Where Temple's bound loses for ¹A₁, ³A₁ and ³B₂ in Li₂He⁶⁺ (isosceles triangle with apex angle 30°, R = 1 bohr)

Two electrons move in the continuum around fixed nuclei: Li(1) and Li(2) are each a distance R from He, at an angle of 30°, where R = 1. In atomic units Ĥ = h₁ + h₂ + 1/r₁₂, with h = −∇²/2 − 3/r_Li(1) − 2/r_He − 3/r_Li(2). Energies omit the nuclear repulsion, 9/0.5176 + 2·6/1 ≈ 29.39. The point group is C2v, with Li(1) at (0, 0.26, −0.24), He at (0, 0, 0.72) and Li(2) at (0, −0.26, −0.24). In each of the sectors ¹A₁ (totally symmetric), ³A₁ and ³B₂ (transforming like y), the levels are E₀ ≤ E₁ ≤ …, with each multiplet counted once. How is a trial function's residual spread over kinetic energy, and what does weighting it gain?

Bounds are rounded outwards (lower ones and ρ down, upper ones up), and gaps and percentages come from the printed numbers. Gaps, w and w·m are rounded up, and shares of ‖r‖² down.

Certified lower bounds on the levels of h include −13.176 (1a₁), −7.532 (1b₂), −7.423 (2a₁), −4.910 (3a₁), −3.942 (4a₁), −3.784 (2b₂) and −3.243 (3b₂). Their sums bound the levels of Ĥ, as the repulsion is positive. Bazley's projection, 1/r₁₂ ≥ (Q r₁₂ Q)⁻¹ with Q spanned by the pairs of 39 orbitals, restores part of it:

sector | some low configurations without repulsion | Bazley's E₀ ≥ | Bazley's E₁ ≥
¹A₁ | (1a₁)² −26.352, 1a₁ 2a₁ −20.599, 1a₁ 3a₁ −18.086 | −24.375 | −19.371
³A₁ | 1a₁ 2a₁ −20.599, 1a₁ 3a₁ −18.086, 1a₁ 4a₁ −17.118 | −19.561 | −17.175
³B₂ | 1a₁ 1b₂ −20.708, 1a₁ 2b₂ −16.960, 1a₁ 3b₂ −16.419 | −19.448 | −16.198

For a normalized ψ of K symmetrized correlated Gaussians, λ = ⟨Ĥ⟩ is an upper bound and r = (Ĥ − λ)ψ is the residual. If λ < ρ ≤ E₁, then (Ĥ − E₀)(Ĥ − ρ) ≥ 0, which gives Temple's E₀ ≥ λ − ‖r‖²/(ρ − λ). Even with half its kinetic energy, h is certified to stay above −18.7. So with T the electrons' kinetic energy and any s > 0, Ĥ + c ≥ (T + s)/2 for c = 37.4 + s/2. Dividing the product by Ĥ + c discounts the residual's short wavelengths, and gives the weighted bound E₀ ≥ λ − μ(ρ + c)/(ρ − λ) for a certified μ ≥ 2⟨r|(T + s)⁻¹|r⟩. Both norms are rounded up far enough to cover the rounding of λ.

Both norms come from m(t) = ⟨r|exp(−tT)|r⟩, in which kinetic energies above about 1/t are damped: ‖r‖² = m(0), and μ must be at least 2∫exp(−st)m(t)dt over t > 0. That integrand is convex, so trapezoids overestimate it, and any μ ≥ Σ w·m will do. The weight w is exp(−st) times the lengths of the intervals beside t, with 2/s for the unbounded one. Each sector's first table has m for several bases, and that sum for the largest, all rounded up. Its second compares some smaller bases' gaps with their error, estimated by the height δ of their λ above the best one.

¹A₁ has ρ = −19.371, s = 10 and c = 42.4:

t | m, K = 16 | m, K = 64 | m, K = 256 | w | w·m
0 | 12.0 | 2.17 | 0.476 | 2.00×10⁻⁷ | 9.52×10⁻⁸
2×10⁻⁷ | not computed | not computed | 0.0409 | 1.00×10⁻⁶ | 4.09×10⁻⁸
1×10⁻⁶ | not computed | not computed | 0.00995 | 4.80×10⁻⁶ | 4.78×10⁻⁸
5×10⁻⁶ | not computed | 0.283 | 0.00310 | 1.90×10⁻⁵ | 5.89×10⁻⁸
2×10⁻⁵ | not computed | 0.139 | 0.00139 | 9.50×10⁻⁵ | 1.33×10⁻⁷
0.0001 | 1.93 | 0.0416 | 0.000515 | 0.000480 | 2.48×10⁻⁷
0.0005 | 0.800 | 0.0115 | 0.000173 | 0.00190 | 3.29×10⁻⁷
0.002 | 0.293 | 0.00405 | 5.89×10⁻⁵ | 0.00932 | 5.49×10⁻⁷
0.01 | 0.0702 | 0.000901 | 1.19×10⁻⁵ | 0.0435 | 5.18×10⁻⁷
0.05 | 0.0101 | 9.90×10⁻⁵ | 1.22×10⁻⁶ | 0.116 | 1.42×10⁻⁷
0.2 | 0.00104 | 8.49×10⁻⁶ | 9.01×10⁻⁸ | 0.0474 | 4.28×10⁻⁹

The sum is at most 2.17×10⁻⁶. With μ = 2.17×10⁻⁶ and λ = −24.2207703 the gap is 2.17×10⁻⁶·23.029/4.8497703 ≤ 0.0000104, against Temple's 0.476/4.8497703 ≤ 0.0982. So E₀ ∈ [−24.2207807, −24.2207703].

K | λ | δ | ‖r‖² | μ | Temple gap/δ | weighted gap/δ
4 | −24.133 | 0.0878 | 40.0 | 0.178 | 96 | 9.8
8 | −24.192 | 0.0288 | 20.5 | 0.0542 | 148 | 9.0
16 | −24.2162 | 0.00457 | 12.0 | 0.0107 | 542 | 11
32 | −24.22015 | 0.000620 | 5.39 | 0.00160 | 1793 | 12
64 | −24.220711 | 5.93×10⁻⁵ | 2.17 | 0.000160 | 7546 | 13

³A₁ has ρ = −17.175, s = 10 and c = 42.4:

t | m, K = 16 | m, K = 64 | m, K = 256 | w | w·m
0 | 14.4 | 2.66 | 0.429 | 1.00×10⁻⁶ | 4.29×10⁻⁷
1×10⁻⁶ | not computed | not computed | 0.0310 | 5.00×10⁻⁶ | 1.55×10⁻⁷
5×10⁻⁶ | not computed | not computed | 0.0107 | 1.90×10⁻⁵ | 2.04×10⁻⁷
2×10⁻⁵ | not computed | 0.302 | 0.00445 | 9.50×10⁻⁵ | 4.23×10⁻⁷
0.0001 | 5.22 | 0.109 | 0.00177 | 0.000480 | 8.50×10⁻⁷
0.0005 | 1.80 | 0.0400 | 0.000711 | 0.00190 | 1.36×10⁻⁶
0.002 | 0.607 | 0.0150 | 0.000303 | 0.00932 | 2.83×10⁻⁶
0.01 | 0.162 | 0.00335 | 7.95×10⁻⁵ | 0.0435 | 3.46×10⁻⁶
0.05 | 0.0244 | 0.000383 | 9.99×10⁻⁶ | 0.116 | 1.16×10⁻⁶
0.2 | 0.00246 | 3.94×10⁻⁵ | 7.41×10⁻⁷ | 0.0474 | 3.52×10⁻⁸

The sum is at most 1.10×10⁻⁵. With μ = 1.10×10⁻⁵ and λ = −19.535233 the gap is 1.10×10⁻⁵·25.225/2.360233 ≤ 0.000118, against Temple's 0.429/2.360233 ≤ 0.182. So E₀ ∈ [−19.535351, −19.535233].

K | λ | δ | ‖r‖² | μ | Temple gap/δ | weighted gap/δ
2 | −19.058 | 0.477 | 46.5 | 0.667 | 52 | 19
4 | −19.326 | 0.209 | 43.4 | 0.395 | 97 | 22
8 | −19.483 | 0.0522 | 27.1 | 0.110 | 225 | 23
16 | −19.524 | 0.0112 | 14.4 | 0.0231 | 547 | 22
32 | −19.5336 | 0.00163 | 5.93 | 0.00346 | 1542 | 23

³B₂ has ρ = −16.198, s = 10 and c = 42.4:

t | m, K = 16 | m, K = 64 | m, K = 256 | w | w·m
0 | 18.9 | 2.58 | 0.496 | 1.00×10⁻⁶ | 4.96×10⁻⁷
1×10⁻⁶ | not computed | not computed | 0.0253 | 5.00×10⁻⁶ | 1.27×10⁻⁷
5×10⁻⁶ | not computed | not computed | 0.00862 | 1.90×10⁻⁵ | 1.64×10⁻⁷
2×10⁻⁵ | not computed | 0.215 | 0.00324 | 9.50×10⁻⁵ | 3.08×10⁻⁷
0.0001 | 6.33 | 0.0856 | 0.00131 | 0.000480 | 6.29×10⁻⁷
0.0005 | 1.69 | 0.0304 | 0.000573 | 0.00190 | 1.09×10⁻⁶
0.002 | 0.491 | 0.0106 | 0.000243 | 0.00932 | 2.27×10⁻⁶
0.01 | 0.106 | 0.00217 | 6.02×10⁻⁵ | 0.0435 | 2.62×10⁻⁶
0.05 | 0.0143 | 0.000252 | 6.57×10⁻⁶ | 0.116 | 7.63×10⁻⁷
0.2 | 0.00166 | 2.41×10⁻⁵ | 5.05×10⁻⁷ | 0.0474 | 2.40×10⁻⁸

The sum is at most 8.50×10⁻⁶. With μ = 8.50×10⁻⁶ and λ = −19.4098922 the gap is 8.50×10⁻⁶·26.202/3.2118922 ≤ 0.0000694, against Temple's 0.496/3.2118922 ≤ 0.155. So E₀ ∈ [−19.4099616, −19.4098922].

K | λ | δ | ‖r‖² | μ | Temple gap/δ | weighted gap/δ
2 | −19.026 | 0.384 | 58.8 | 0.652 | 54 | 16
4 | −19.272 | 0.138 | 39.7 | 0.240 | 94 | 15
8 | −19.376 | 0.0339 | 30.0 | 0.0707 | 278 | 17
32 | −19.4087 | 0.00119 | 6.83 | 0.00265 | 1788 | 18
64 | −19.40974 | 0.000152 | 2.58 | 0.000395 | 5285 | 21

At most 2.72 m(t) of ‖r‖² can lie at kinetic energies T < 1/t, so the rest lies higher. That share is shown for the largest basis, using a lower bound on its ‖r‖². The table also gives the factors by which the error and the two norms fall as K grows, and the enclosure's width relative to the ionization energy (the ion's ground energy, from a separate trial function, less this level's upper bound: −13.168 + 24.220 = 11.052 for ¹A₁, −13.168 + 19.535 = 6.367 for ³A₁, −13.168 + 19.409 = 6.241 for ³B₂).

sector | share of ‖r‖² | K | δ falls by | μ by | ‖r‖² by | width | seconds for the largest basis
¹A₁ | 1 − 2.72·0.0409/0.474 ≥ 76% at T > 5000000 | 16 → 64 | 77 | 67 | 5.5 | 0.000094% | 89
³A₁ | 1 − 2.72·0.0310/0.427 ≥ 80% at T > 1000000 | 8 → 32 | 32 | 32 | 4.6 | 0.0019% | 82
³B₂ | 1 − 2.72·0.0253/0.494 ≥ 86% at T > 1000000 | 8 → 64 | 223 | 179 | 12 | 0.0011% | 86